Young-diagram inequalities for an SU(3) strip with three sites, one triangle and one square per cell

For each n ∈ ℤ, the sites aₙ, bₙ and cₙ have three states (colours), P swaps two sites, and

H = Σₙ [P(aₙ, bₙ) + P(aₙ, cₙ) + 2 [P(aₙ, aₙ₊₁) + P(bₙ, aₙ₊₁)] + P(cₙ, bₙ₊₁)].

Bound the ground-state energy per cell, e, in exact rationals.

Bounds and percentage ranges are rounded outwards (lower ends down, upper ends up), but values after ≈ are rounded to the nearest. The gap and percentages come from the printed bounds.

Averaged over n, let x = ⟨P(aₙ, bₙ)⟩, y = ⟨P(aₙ, cₙ)⟩, z = ⟨P(aₙ, aₙ₊₁)⟩, u = ⟨P(bₙ, aₙ₊₁)⟩ and v = ⟨P(cₙ, bₙ₊₁)⟩, so that e = x + y + 2z + 2u + v. A block here is two groups of sites, with one coupling inside each and one between them. The sum P(A) of all swaps in a group equals Σ(column − row) over the boxes of its Young diagram, which has at most three rows and is written by row lengths. The swaps across are P(A; B) = P(A ∪ B) − P(A) − P(B), and α⊗β → γ gives the diagrams of A, B and A ∪ B. A block's lowest level is a linear inequality on the means, and a linear program combines these.

Single bonds give x ≥ −1, y ≥ −1, z ≥ −1, u ≥ −1 and v ≥ −1, so e ≥ −1 − 1 − 2 − 2 − 1 = −7. Such blocks of three gain nothing in x, y, z, u and v alone.

Blocks of four sites:
- P(a₁, b₂; c₁, a₂) is least for [11]⊗[2] → [211], at −2 + 1 − 1 = −2, tied with [2]⊗[11] → [211] and [2]⊗[2] → [22], so x + y + z + v ≥ −2 (the last optimum had −4).
- P(a₁, b₁, a₃; a₂) is least for [21]⊗[1] → [211], at −2 − 0 = −2, so 2z + u ≥ −2 (was −3).
Then e = (x + y + z + v) + (1/2)(2z + u) + (3/2)u ≥ −2 − 1 − 3/2 = −9/2 = −4.5. An optimal point is x = 0, y = −1/2, z = −1/2, u = −1, v = −1.

Blocks of up to five sites:
- P(c₁, a₂, a₃; b₂) is least for [21]⊗[1] → [211], at −2 − 0 = −2, so x + u + v ≥ −2.
- P(a₁, b₁, c₂, a₃; a₂) is least for [22]⊗[1] → [221], at −2 − 0 = −2, tied with [31]⊗[1] → [311], so y + 2z + u ≥ −2 (was −5/2).
Then e = (x + u + v) + (y + 2z + u) ≥ −2 − 2 = −4. An optimal point is x = 0, y = −1, z = 0, u = −1, v = −1. Such blocks of six gain nothing in x, y, z, u and v alone.

Bring in the uncoupled p = ⟨P(cₙ, aₙ₊₂)⟩, which must cancel in the end:
- P(a₁, b₁, b₂, c₂, a₃; a₂) is least for [32]⊗[1] → [321], at 0 − 2 = −2, tied with [41]⊗[1] → [411], so x + y + 2z + u ≥ −2.
- P(c₁, a₂, b₂, b₃, c₃; a₃) is least for [32]⊗[1] → [321], at 0 − 2 = −2, tied with [41]⊗[1] → [411], so x + y + z + u + p ≥ −2.
- P(c₁, a₂, b₂, b₃; a₃) is least for [22]⊗[1] → [221], at −2 − 0 = −2, tied with [31]⊗[1] → [311], so x + z + u + p ≥ −2.
- P(c₁, a₂; b₂, a₃) is least for [11]⊗[2] → [211], at −2 + 1 − 1 = −2, tied with [2]⊗[11] → [211] and [2]⊗[2] → [22], so x + z + v + p ≥ −2.
- 2P(c₁, a₃; b₂) − P(c₁, a₃) is least for [11]⊗[1] → [111], at 2(−3 + 1) − (−1) = −3, tied with [2]⊗[1] → [21], so 2u + 2v − p ≥ −3.
Then e = (5/9)(x + y + 2z + u) + (2/9)(x + y + z + u + p) + (1/9)(x + z + u + p) + (1/9)(x + z + v + p) + (2/9)(y + 2z + u) + (4/9)(2u + 2v − p) ≥ −10/9 − 4/9 − 2/9 − 2/9 − 4/9 − 4/3 = −34/9 ≈ −3.7778. An optimal point is x = 0, y = 0, z = −5/9, u = −8/9, v = −8/9, p = −5/9.

All two-group blocks of up to six among seven consecutive sites (ordered a₁, b₁, c₁, a₂, …), with 18 unknowns, give e ≥ −335/89 ≈ −3.7640 from 9 inequalities, a separate certificate that is not printed. The uncoupled p was picked with hindsight, by trying subsets of the means in this program's certificate.

From above, take products of antisymmetrized blocks. A swap is −1 inside one, and between blocks its mean is the chance of equal colours. Periods of 1, 2, 3 and 4 cells were searched.
- Single sites, repeated every two cells: give colour 1 to a₁, c₂, colour 2 to b₁, b₂ and colour 3 to c₁, a₂. Then x = 0, y = 0, z = 0, u = 0 and v = 0, so e ≤ 0.
- Pairs, repeated every two cells: antisymmetrize b₁a₂ in colours {1, 2} and c₁b₂ in colours {1, 2}; give colour 3 to a₁, c₂. Then x = (0 + 1/2)/2 = 1/4, y = 0, z = 0, u = (−1 + 0)/2 = −1/2 and v = (−1 + 0)/2 = −1/2, so e ≤ −5/4 = −1.25.
- Up to three sites, repeated every cell: antisymmetrize b₁a₂c₂ in a singlet. Then x = 1/3, y = −1, z = 1/3, u = −1 and v = 1/3, so e ≤ −5/3 ≈ −1.6667.

Numerically, weighted clusters of 9 sites certify e ≥ −3.187 (1 s for the best cluster tried), and a matrix-product state of bond dimension 32 certifies e ≤ −2.981 (5 s). The gap between the rational bounds −335/89 (from all two-group blocks) and −5/3 is 2.097, about 39% of the best upper bound's depth below the infinite-temperature energy of 7/3. By the numerical bounds, the rational lower bound's own error is 27 to 38% of that gap.

The matrix-product state has x = −0.131, y = −0.176, z = −0.292, u = −0.695, v = −0.700 and p = −0.112 (uncertified). Its excess over −34/9, which includes its own error, is the sum of each inequality's slack times its multiplier:

inequality | slack | multiplier | product
x + y + 2z + u ≥ −2 | 0.414 | 5/9 | 0.230
x + y + z + u + p ≥ −2 | 0.594 | 2/9 | 0.132
x + z + u + p ≥ −2 | 0.770 | 1/9 | 0.086
x + z + v + p ≥ −2 | 0.765 | 1/9 | 0.085
y + 2z + u ≥ −2 | 0.545 | 2/9 | 0.121
2u + 2v − p ≥ −3 | 0.322 | 4/9 | 0.143

These products, from the rounded means, add up to 0.797.

With coupling J on the x, y and v bonds, e = Jx + Jy + 2z + 2u + Jv. Leaving out the uncoupled pairs, the inequalities above give:

J | optimal x, y, z, u, v | e ≥
0 to 1 | 0, 0, −1/2, −1, −1 | −3 − J
1 to 4 | 0, −1, 0, −1, −1 | −2 − 2J
4 to 8 | −1, −1, 1, 0, −1 | 2 − 3J